What an optimal P, Q and G certificate looks like: F···Cl···OCHO with Cl 1.82 Å from F and 2.37 Å from O3 (doublet), in 6-31G

The reacting complex F···Cl···OCHO, with Cl 1.82 Å from F and 2.37 Å from O3, in a straight line. Its nuclei are fixed at these points, in Å:
Cl 0.322 −0.943 0
F −0.118 −2.709 0
O3 0.894 1.357 0
C −0.191 2.113 0
O5 −1.315 1.713 0
H 0.1 3.174 0
We keep 31 electrons in 42 localized ROHF/6-31G orbitals of the doublet, and freeze 18 core electrons. Filled in Hartree–Fock: 1 = s(Cl), 2 = pz(Cl), 3 = p(Cl), 4 = σ(Cl–F), 5 = s(F), 6 = pz(F), 7 = p(F), 8 = sp(O3), 9 = pz(O3), 10 = σ(O3–C), 11 = σ(C–O5), 12 = πz(C–O5), 13 = σ(C–H), 14 = sp(O5), 15 = p(O5). Half filled: 16 = p(O3). Empty: 17 = σ*(Cl–F), 18 = σ*(O3–C), 19 = σ*(C–O5), 20 = πz*(C–O5), 21 = σ*(C–H). Outer (empty, and beyond the valence shells): 22–25 = s, px, py, pz on Cl; 26–29 = s, px, py, pz on F; 30–33 = s, px, py, pz on O3; 34–37 = s, px, py, pz on C; 38–41 = s, px, py, pz on O5; 42 = s on H.

H is the Hamiltonian in these orbitals, defined by its integrals rounded to doubles, and E₀ is its lowest doublet energy, in this finite basis and not the continuum. Energies are in millihartree, measured from the Hartree–Fock energy, rounded to −746.79254 hartree. Hartree–Fock means the solution that our iterations reach, which need not be the lowest. Bounds are proved, rounding errors included, and other numbers are only computed. The bounds are rounded outwards, and the windows between them come from the printed numbers. A solve can stop short of its optimum, usually by under 0.1 millihartree, so two solves of the same program can differ slightly.

A lower bound L comes from a semidefinite program that writes H − L as a sum of squares, plus terms that vanish at this electron number and spin. The P, Q and G conditions supply the squares O†O in which O is a sum of terms a_p a_q (P), of terms a†_p a†_q (Q), or of terms a†_p a_q and a constant (G). We take the state with S_z = S.

An upper bound comes from a trial state, for which we try two or more choices of orbitals and starting point, suggested by a rough solve of a larger program that also has squares of cubic operators, and keep the most promising. Apart from the bound, we compute the state's second-order perturbation correction, from a random sample of its terms if there are too many to sum.

A selected-CI trial state of about 2 million determinants in localized orbitals gives E₀ ≤ −509.6, and second-order perturbation theory would lower its energy by 13.4. P, Q and G give E₀ ≥ −696.3, so the window between the bounds is 186.7 wide.

Each condition splits into blocks by the spin of O. Orbitals are numbered as above, with their spins. Every term of G has its Hartree–Fock mean subtracted. A block's weight is the sum of its squared coefficients, its rank counts its orthogonal squares that weigh over 1 millihartree, and its slack is the mean of its squares in the trial state. The slacks add up to the window, apart from rounding.
block | rank | weight | slack
same-spin P | 358 | 28000 | 12.71
opposite-spin P | 459 | 27000 | 18.53
same-spin Q | 53 | 1300 | 3.15
opposite-spin Q | 94 | 6900 | 20.10
spin-conserving G | 587 | 65000 | 111.28
spin-flip G | 405 | 15000 | 20.77

Let Z be a block's Gram matrix, so that its squares sum to Σ Z_AB A†B over its terms A and B. A term's weight is Z_AA. Completing the square on A splits off Z_AA O†O, with O = Σ_B (Z_AB/Z_AA) B. The bound is tight only if O nearly annihilates the ground state. If Hartree–Fock dominates that state, O is built mostly of terms that annihilate Hartree–Fock, and uses the other terms X to cancel what correlation leaves. If X is nearly orthogonal to the rest of those, its best coefficient is about −Σ_B c_B ⟨X†B⟩/⟨X†X⟩, where the c_B are the coefficients of the terms that annihilate Hartree–Fock. Below, means are in the trial state, in thousandths.

Same-spin P. Here are some of its heaviest terms.
term | orbitals | weight
a29↓ a6↓ | outer pz(F) and pz(F) | 450
a27↓ a7↓ | outer px(F) and p(F) | 430
a29↑ a6↑ | outer pz(F) and pz(F) | 420
a27↑ a7↑ | outer px(F) and p(F) | 400
a42↑ a13↑ | outer s(H) and σ(C–H) | 350
a26↑ a5↑ | outer s(F) and s(F) | 340
a26↓ a5↓ | outer s(F) and s(F) | 340
a42↓ a13↓ | outer s(H) and σ(C–H) | 330

Complete the square on a29↓ a6↓. Its largest terms are these.
term B | orbitals | coefficient | ⟨B†B⟩
a29↓ a6↓ | outer pz(F) and pz(F) | 1.00 | 0.49
a26↓ a5↓ | outer s(F) and s(F) | 0.62 | 0.98
a27↓ a7↓ | outer px(F) and p(F) | 0.29 | 0.61
a28↓ a4↓ | outer py(F) and σ(Cl–F) | 0.21 | 0.99
a26↓ a4↓ | outer s(F) and σ(Cl–F) | 0.14 | 3.2
a28↓ a17↓ | outer py(F) and σ*(Cl–F) | −0.08 | 0.10
a28↓ a7↓ | outer py(F) and p(F) | −0.07 | 2.8
a29↓ a2↓ | outer pz(F) and pz(Cl) | −0.06 | 7.0
With only the terms that annihilate Hartree–Fock, ⟨O†O⟩ would be 0.29. With all its terms it is 0.30.

Complete the square on a42↓ a13↓. Its largest terms are these.
term B | orbitals | coefficient | ⟨B†B⟩
a42↓ a13↓ | outer s(H) and σ(C–H) | 1.00 | 0.12
a21↓ a13↓ | σ*(C–H) and σ(C–H) | 0.40 | 2.7
a42↓ a16↓ | outer s(H) and p(O3) | −0.20 | 0.014
a42↓ a15↓ | outer s(H) and p(O5) | −0.15 | 0.89
a42↓ a21↓ | outer s(H) and σ*(C–H) | −0.14 | 0.020
a36↓ a13↓ | outer py(C) and σ(C–H) | 0.11 | 0.94
a42↓ a10↓ | outer s(H) and σ(O3–C) | −0.11 | 0.95
With only the terms that annihilate Hartree–Fock, ⟨O†O⟩ would be 0.18. With all its terms it is 0.19.

Opposite-spin P. Here are some of its heaviest terms.
term | orbitals | weight
a13↑ a42↓ | σ(C–H) and outer s(H) | 300
a42↑ a42↓ | outer s(H) | 280
a42↑ a13↓ | outer s(H) and σ(C–H) | 240
a6↑ a29↓ | pz(F) and outer pz(F) | 230
a29↑ a6↓ | outer pz(F) and pz(F) | 220
a7↑ a27↓ | p(F) and outer px(F) | 210
a27↑ a7↓ | outer px(F) and p(F) | 210
a15↑ a40↓ | p(O5) and outer py(O5) | 190

Complete the square on a13↑ a42↓. The largest term of O that doesn't annihilate Hartree–Fock is X = a13↑ a13↓, for σ(C–H), with ⟨X†X⟩ = 978. The largest that do are these.
term B | orbitals | coefficient | ⟨B†B⟩ | ⟨X†B⟩
a13↑ a42↓ | σ(C–H) and outer s(H) | 1.00 | 0.33 | 5
a13↑ a21↓ | σ(C–H) and σ*(C–H) | 0.49 | 4.3 | −2
a42↑ a13↓ | outer s(H) and σ(C–H) | −0.27 | 0.31 | 4
a21↑ a42↓ | σ*(C–H) and outer s(H) | −0.21 | 0.061 | −6
a21↑ a21↓ | σ*(C–H) | −0.21 | 6.7 | −75
a16↑ a42↓ | p(O3) and outer s(H) | −0.20 | 0.95 | 0
These suggest −(1.00·5 − 0.49·2 − 0.27·4 + 0.21·6 + 0.21·75)/978 = −0.020 for the coefficient of X, and the certificate has −0.034.
With only the terms that annihilate Hartree–Fock, ⟨O†O⟩ would be 1.0. With all its terms it is 0.47.

Complete the square on a6↑ a29↓. The largest term of O that doesn't annihilate Hartree–Fock is X = a6↑ a2↓, for pz(F) and pz(Cl), with ⟨X†X⟩ = 987. The largest that do are these.
term B | orbitals | coefficient | ⟨B†B⟩ | ⟨X†B⟩
a6↑ a29↓ | pz(F) and outer pz(F) | 1.00 | 4.6 | 2
a29↑ a6↓ | outer pz(F) and pz(F) | −0.98 | 4.6 | 0
a5↑ a26↓ | s(F) and outer s(F) | 0.65 | 3.0 | 0
a26↑ a5↓ | outer s(F) and s(F) | −0.64 | 2.9 | 0
a7↑ a27↓ | p(F) and outer px(F) | 0.36 | 4.5 | 0
a27↑ a7↓ | outer px(F) and p(F) | −0.32 | 4.5 | 0
These suggest −(1.00·2)/987 = −0.002 for the coefficient of X, and the certificate has −0.005.
With only the terms that annihilate Hartree–Fock, ⟨O†O⟩ would be 0.58. With all its terms it is 0.60.

Same-spin Q. Here are some of its heaviest terms.
term | orbitals | weight
a†17↑ a†4↑ | σ*(Cl–F) and σ(Cl–F) | 84
a†18↑ a†10↑ | σ*(O3–C) and σ(O3–C) | 69
a†19↑ a†11↑ | σ*(C–O5) and σ(C–O5) | 68
a†7↓ a†6↓ | p(F) and pz(F) | 62
a†17↑ a†1↑ | σ*(Cl–F) and s(Cl) | 61
a†19↓ a†11↓ | σ*(C–O5) and σ(C–O5) | 55
a†17↓ a†1↓ | σ*(Cl–F) and s(Cl) | 45
a†18↓ a†10↓ | σ*(O3–C) and σ(O3–C) | 44

Complete the square on a†17↑ a†4↑. The largest term of O that doesn't annihilate Hartree–Fock is X = a†28↑ a†17↑, for outer py(F) and σ*(Cl–F), with ⟨X†X⟩ = 942. The largest that do are these.
term B | orbitals | coefficient | ⟨B†B⟩ | ⟨X†B⟩
a†17↑ a†4↑ | σ*(Cl–F) and σ(Cl–F) | 1.00 | 4.3 | −18
a†26↑ a†5↑ | outer s(F) and s(F) | 0.39 | 3.3 | 0
a†5↑ a†4↑ | s(F) and σ(Cl–F) | −0.25 | 0.39 | 2
a†22↑ a†1↑ | outer s(Cl) and s(Cl) | −0.22 | 4.8 | 0
a†29↑ a†6↑ | outer pz(F) and pz(F) | 0.16 | 0.93 | 0
These suggest −(−1.00·18 − 0.25·2)/942 = 0.020 for the coefficient of X, and the certificate has 0.017.
With only the terms that annihilate Hartree–Fock, ⟨O†O⟩ would be 2.8. With all its terms it is 2.6.

Opposite-spin Q. Here are some of its heaviest terms.
term | orbitals | weight
a†1↑ a†1↓ | s(Cl) | 380
a†5↑ a†5↓ | s(F) | 370
a†14↑ a†14↓ | sp(O5) | 360
a†8↑ a†8↓ | sp(O3) | 340
a†13↑ a†13↓ | σ(C–H) | 200
a†11↑ a†11↓ | σ(C–O5) | 200
a†6↑ a†6↓ | pz(F) | 190
a†7↑ a†7↓ | p(F) | 190

Complete the square on a†1↑ a†1↓. The largest term of O that doesn't annihilate Hartree–Fock is X = a†17↑ a†17↓, for σ*(Cl–F), with ⟨X†X⟩ = 936. The largest that do are these.
term B | orbitals | coefficient | ⟨B†B⟩ | ⟨X†B⟩
a†1↑ a†1↓ | s(Cl) | 1.00 | 2.4 | −36
a†2↑ a†2↓ | pz(Cl) | 0.28 | 2.4 | −24
a†3↑ a†3↓ | p(Cl) | 0.27 | 2.3 | −24
a†4↑ a†4↓ | σ(Cl–F) | 0.11 | 35.6 | −172
a†17↑ a†4↓ | σ*(Cl–F) and σ(Cl–F) | 0.11 | 11.6 | −37
These suggest −(−1.00·36 − 0.28·24 − 0.27·24 − 0.11·172 − 0.11·37)/936 = 0.077 for the coefficient of X, and the certificate has 0.109.
With only the terms that annihilate Hartree–Fock, ⟨O†O⟩ would be 8.3. With all its terms it is 3.4.

Spin-conserving G. Here are some of its heaviest terms.
term | orbitals | weight
a†5↓ a26↓ | outer s(F) → s(F) | 610
a†5↑ a26↑ | outer s(F) → s(F) | 560
a†6↑ a29↑ | outer pz(F) → pz(F) | 540
a†7↑ a27↑ | outer px(F) → p(F) | 520
a†6↓ a29↓ | outer pz(F) → pz(F) | 520
a†7↓ a27↓ | outer px(F) → p(F) | 500
a†11↑ a19↑ | σ*(C–O5) → σ(C–O5) | 480
a†11↓ a19↓ | σ*(C–O5) → σ(C–O5) | 480

Complete the square on a†5↓ a26↓. The largest term of O that doesn't annihilate Hartree–Fock is X = a†29↑ a6↑, for pz(F) → outer pz(F), with ⟨X†X⟩ = 992. The largest that do are these.
term B | orbitals | coefficient | ⟨B†B⟩ | ⟨X†B⟩
a†5↓ a26↓ | outer s(F) → s(F) | 1.00 | 2.9 | −24
a†5↑ a26↑ | outer s(F) → s(F) | 0.74 | 2.9 | −13
a†6↓ a29↓ | outer pz(F) → pz(F) | 0.50 | 6.6 | −45
a†7↓ a27↓ | outer px(F) → p(F) | 0.49 | 6.3 | −31
a†4↓ a28↓ | outer py(F) → σ(Cl–F) | 0.37 | 2.4 | −18
These suggest −(−1.00·24 − 0.74·13 − 0.50·45 − 0.49·31 − 0.37·18)/992 = 0.079 for the coefficient of X, and the certificate has 0.117.
With only the terms that annihilate Hartree–Fock, ⟨O†O⟩ would be 75.4. With all its terms it is 3.3.

Complete the square on a†7↓ a27↓. The largest term of O that doesn't annihilate Hartree–Fock is X = a†17↑ a4↑, for σ(Cl–F) → σ*(Cl–F), with ⟨X†X⟩ = 941. The largest that do are these.
term B | orbitals | coefficient | ⟨B†B⟩ | ⟨X†B⟩
a†7↓ a27↓ | outer px(F) → p(F) | 1.00 | 6.3 | −27
a†7↑ a27↑ | outer px(F) → p(F) | 0.79 | 6.2 | −20
a†5↓ a26↓ | outer s(F) → s(F) | 0.60 | 2.9 | −19
a†6↓ a29↓ | outer pz(F) → pz(F) | 0.53 | 6.6 | −27
a†5↑ a26↑ | outer s(F) → s(F) | 0.43 | 2.9 | −11
a†6↑ a29↑ | outer pz(F) → pz(F) | 0.39 | 6.6 | −21
These suggest −(−1.00·27 − 0.79·20 − 0.60·19 − 0.53·27 − 0.43·11 − 0.39·21)/941 = 0.087 for the coefficient of X, and the certificate has 0.136.
With only the terms that annihilate Hartree–Fock, ⟨O†O⟩ would be 104. With all its terms it is 4.1.

Spin-flip G. Here are some of its heaviest terms.
term | orbitals | weight
a†13↑ a42↓ | outer s(H) → σ(C–H) | 230
a†5↑ a5↓ | s(F) | 160
a†13↓ a42↑ | outer s(H) → σ(C–H) | 150
a†11↓ a19↑ | σ*(C–O5) → σ(C–O5) | 140
a†6↑ a29↓ | outer pz(F) → pz(F) | 130
a†1↑ a1↓ | s(Cl) | 130
a†5↓ a26↑ | outer s(F) → s(F) | 130
a†7↑ a27↓ | outer px(F) → p(F) | 130

Complete the square on a†13↑ a42↓. The largest term of O that doesn't annihilate Hartree–Fock is X = a†21↑ a13↓, for σ(C–H) → σ*(C–H), with ⟨X†X⟩ = 978. The largest that do are these.
term B | orbitals | coefficient | ⟨B†B⟩ | ⟨X†B⟩
a†13↑ a42↓ | outer s(H) → σ(C–H) | 1.00 | 0.66 | 6
a†13↑ a21↓ | σ*(C–H) → σ(C–H) | 0.38 | 6.7 | 75
a†13↑ a36↓ | outer py(C) → σ(C–H) | 0.21 | 0.24 | −9
a†16↑ a42↓ | outer s(H) → p(O3) | −0.17 | 0.046 | −2
a†13↑ a40↓ | outer py(O5) → σ(C–H) | −0.12 | 0.097 | −4
a†13↑ a32↓ | outer py(O3) → σ(C–H) | −0.11 | 0.036 | −2
a†42↑ a42↓ | outer s(H) | −0.10 | 0.41 | 0
These suggest −(1.00·6 + 0.38·75 − 0.21·9 + 0.17·2 + 0.12·4 + 0.11·2)/978 = −0.034 for the coefficient of X, and the certificate has −0.046.
With only the terms that annihilate Hartree–Fock, ⟨O†O⟩ would be 2.4. With all its terms it is 0.29.

Complete the square on a†13↓ a42↑. The largest term of O that doesn't annihilate Hartree–Fock is X = a†21↓ a13↑, for σ(C–H) → σ*(C–H), with ⟨X†X⟩ = 983. The largest that do are these.
term B | orbitals | coefficient | ⟨B†B⟩ | ⟨X†B⟩
a†13↓ a42↑ | outer s(H) → σ(C–H) | 1.00 | 0.80 | 6
a†13↓ a21↑ | σ*(C–H) → σ(C–H) | 0.41 | 7.4 | 75
a†42↓ a42↑ | outer s(H) | −0.22 | 0.53 | 0
a†13↓ a36↑ | outer py(C) → σ(C–H) | 0.22 | 0.26 | −8
a†16↓ a42↑ | outer s(H) → p(O3) | −0.14 | 0.98 | 0
a†13↓ a40↑ | outer py(O5) → σ(C–H) | −0.13 | 0.11 | −4
a†13↓ a32↑ | outer py(O3) → σ(C–H) | −0.12 | 0.17 | −3
These suggest −(1.00·6 + 0.41·75 − 0.22·8 + 0.13·4 + 0.12·3)/983 = −0.036 for the coefficient of X, and the certificate has −0.047.
With only the terms that annihilate Hartree–Fock, ⟨O†O⟩ would be 3.0. With all its terms it is 0.58.